O(2) quantum rotors on the simple orthorhombic lattice

Each site of the infinite simple orthorhombic lattice has a unit vector n with 2 components, whose squared angular momentum L² has levels l². A site has 2 a-axis bonds, 2 b-axis bonds and 2 c-axis bonds.
H = ½ Σ L_i² − 0.2 Σ_a-axis n_i·n_j − 0.6 Σ_b-axis n_i·n_j − 0.6 Σ_c-axis n_i·n_j.
Bound the ground-state energy per site, e.

Bounds are rounded outwards (lower ones down, upper ones up). Gaps come from the printed bounds.

Write the coupling as −1.4n·γn, where the matrix γ has 1/14 on a-axis bonds, 3/14 on b-axis bonds and 3/14 on c-axis bonds. Then −1 ≤ γ ≤ 1, and dropping L² gives e ≥ −1.4. Next give each bond the share |γ_ij| of its ends' kinetic energy. Its ground state is rotation invariant, and there it is |γ_ij| times the pendulum L² − 2.8 cos θ, with cos θ = n_i·n_j, which is tridiagonal on the zonal harmonics C_l, since cos θ C_l = ½(C_(l+1) + C_|l−1|). Its off-diagonal entries are negative, so putting any positive numbers in place of the C_l bounds it by the least ratio of a row's value to its C_l. Successive ratios C_l/C_(l−1) = 0.602, 0.256, 0.151, 1, 1, … give at least −1.686. The shares add up to ½ per site, so e ≥ −0.843.

Completing a square gives L_i² ≥ div F_i − F_i² for any tangent field F_i. For a matrix B = b(γ), let F_i be the part of (Bn)_i tangent to the sphere, and s = n_i·(Bn)_i. Then L_i² ≥ B_ii − s + s² − (Bn)_i², and s² − s ≥ −1/4. What is left of H is a quadratic form in unit vectors, which its extreme eigenvalue bounds, so
e ≥ ½ tr b − 1/8 − ½ max(b² + 2.8γ),
with the trace taken per site and the maximum over −1 ≤ γ ≤ 1. Closed walks, with steps u = 1/14, v = 3/14 and w = 3/14, give tr γ² = 2u² + 2v² + 2w² = 19/98 and tr γ⁴ = 6u⁴ + 24u²v² + 24u²w² + 6v⁴ + 24v²w² + 6w⁴ ≈ 0.0873, while tr γ = tr γ³ = 0.
b = 1.32 − 1.06γ has tr b = 1.32 and b² + 2.8γ = 1.7424 + 0.0016γ + 1.1236γ² ≤ 2.868, so e ≥ −0.899.
b = 1.662 − 0.985γ − 0.57γ² has tr b ≈ 1.55149 and b² + 2.8γ = 2.762244 − 0.47414γ − 0.924455γ² + 1.1229γ³ + 0.3249γ⁴ ≤ 2.8117, so e ≥ −0.756.
b = 1.674 − 0.836γ − 0.459γ² − 0.316γ³ has tr b ≈ 1.58501 and b² + 2.8γ = 2.802276 + 0.001072γ − 0.837836γ² − 0.29052γ³ + 0.739033γ⁴ + 0.290088γ⁵ + 0.099856γ⁶ ≤ 2.804, so e ≥ −0.735.
The spherical model's b = √(2.8 − 2.8γ) has tr b ≥ 1.6233 by Gauss quadrature, so e ≥ −0.714, which is the spin-wave energy less 1/8.

From above, independent rotors with |ψ|² = exp(κ cos θ) have ⟨cos θ⟩ = m(κ) = I₁(κ)/I₀(κ) and energy (1/8)κm − 1.4m². At κ = 3.4, m = 0.8357 and e ≤ −0.622. If |ψ|² is the distribution of the directions of correlated Gaussian vectors, the bound is only −0.358.

The table collects the lower bounds, by the degree of b. Gaps to −0.622 are relative to the best trial state's |e|, 0.622.
method | e ≥ | gap | seconds
single bonds | −0.843 | 36% | –
degree 1 | −0.899 | 45% | 0.005
degree 2 | −0.756 | 22% | 0.01
degree 3 | −0.735 | 18% | 0.01
degree 5 | −0.719 | 16% | 0.02
degree 8 | −0.715 | 15% | 0.05
square root | −0.714 | 15% | 0.1
So −0.714 ≤ e ≤ −0.622. Second-order perturbation theory gives −(0.04 + 0.36 + 0.36)/2 ≈ −0.380, above a trial state. Spin waves give −1.4 + 1/2 × 1.623 ≈ −0.59, above a trial state.
The structure factor S(k) averages to n² = 1 over the zone. For k ≠ 0, reflection positivity caps each component's susceptibility at 1/ε, with ε = 2.8(1 − γ(k)), and its double commutator with H is 1/2. So S(k) ≤ ½√(2/ε), whose average is at most ½√2 × 0.681. The rest, at least 0.51, must sit at k = 0, which proves long-range order.

With N components, the coupling scaled as N(N − 1), and the better lower bound's gap relative to the size of the upper bound:
N | factor | e ≥ (bonds) | e ≥ (square root) | e ≤ | state | gap
3 | 3 | −2.413 | −1.889 | −1.690 | product | 12%
5 | 10 | −7.78 | −5.74 | −5.21 | product | 10%
9 | 36 | −27.38 | −19.44 | −17.85 | product | 8.9%
16 | 120 | −90.16 | −62.76 | −58.14 | Gaussian | 7.9%
32 | 496 | −370.06 | −254.14 | −244.68 | Gaussian | 3.9%